Casimir inequalities for the spin-(1, 1, 3/2) Heisenberg chain of linked triangles

Each cell n ∈ ℤ has spins aₙ, bₙ and cₙ of lengths 1, 1 and 3/2 (ħ = 1), and

H = Σₙ [aₙ·bₙ + bₙ·cₙ + aₙ·cₙ − cₙ·aₙ₊₁].

Bound the ground-state energy per cell, e, in exact rationals by adding angular momenta.

Bounds and percentage ranges are rounded outwards (lower ends down, upper ends up), but a fraction's decimal after ≈ is rounded to the nearest. The gap and percentages come from the printed bounds.

Averaged over n, let x = ⟨aₙ·bₙ⟩, y = ⟨bₙ·cₙ⟩, z = ⟨aₙ·cₙ⟩ and u = ⟨cₙ·aₙ₊₁⟩, so that e = x + y + z − u. A block here is two groups of spins, with one coupling inside each and one between them. The pairs in a group of total length A add up to [A(A + 1) − Σs(s + 1)]/2, and groups of lengths A ≥ B have a scalar product in [−B(A + 1), AB]. A block's lowest level is a linear inequality on the means, and a linear program combines these.

Single bonds give x ≥ −2, y ≥ −5/2, z ≥ −5/2 and u ≤ 3/2, so e ≥ −2 − 5/2 − 5/2 − 3/2 = −17/2 = −8.5.

Blocks of three spins:
- (a₁ + b₁ + c₁)² ≥ 3/4 (spin ½ or more) puts its three pairs' sum at or above (3/4 − 2×2 − 15/4)/2, so x + y + z ≥ −7/2 (the last optimum had −7).
Then e = (x + y + z) − u ≥ −7/2 − 3/2 = −5. An optimal point is x = 0, y = −5/2, z = −1, u = 3/2. Such blocks of four, five or six gain nothing in x, y, z and u alone.

All two-group blocks of up to six among seven consecutive spins (ordered a₁, b₁, c₁, a₂, …), with 18 unknowns, stay at −5.

From above, take products of blocks in which two groups at full length are coupled to their least total spin. The projection theorem gives the moments, and a bond between blocks has their product. Periods of 1, 2 and 3 cells were searched.
- Single spins, repeated every two cells: point a₁, b₁, c₂ up and c₁, a₂, b₂ down. Then x = 1, y = −3/2, z = −3/2 and u = 3/2, so e ≤ −7/2 = −3.5.
- Pairs, repeated every two cells: couple c₁ with b₁ to total spin ½, pointing down, so that ⟨b₁·c₁⟩ = −5/2, ⟨cᶻ₁⟩ = −5/6 and ⟨bᶻ₁⟩ = 1/3; likewise c₂ with b₂, pointing up; point a₁ up and a₂ down. Then x = 1/3, y = −5/2, z = −5/6 and u = 5/6, so e ≤ −23/6 ≈ −3.8333.
- Up to five spins, repeated every two cells: couple c₁ + a₂ (spin 5/2) with b₁ to total spin 3/2, pointing down, so that ⟨b₁·c₁⟩ = −21/10, ⟨b₁·a₂⟩ = −7/5, ⟨cᶻ₁⟩ = −63/50, ⟨aᶻ₂⟩ = −21/25 and ⟨bᶻ₁⟩ = 3/5; likewise c₂ + a₃ with b₂, pointing up. Then x = 63/125, y = −21/10, z = −1323/1250 and u = 3/2, so e ≤ −5193/1250 = −4.1544.

Numerically, locally translation-invariant density matrices on 7 spins certify e ≥ −4.662 (1 s for the best cluster tried), and a matrix-product state of bond dimension 32 certifies e ≤ −4.597 (1 s). The gap between the rational bounds −5 and −5193/1250 is 0.846, about 18% of |e| ≈ 4.597. By the numerical bounds, the rational lower bound's own error is 39 to 48% of that gap.

The matrix-product state has x = 0.608, y = −2.213, z = −1.660 and u = 1.333 (uncertified). Its excess over −5 is the sum of each inequality's slack times its multiplier:

inequality | slack | multiplier | product
x + y + z ≥ −7/2 | 0.235 | 1 | 0.235
u ≤ 3/2 | 0.167 | 1 | 0.167

These products, from the rounded means, add up to 0.402.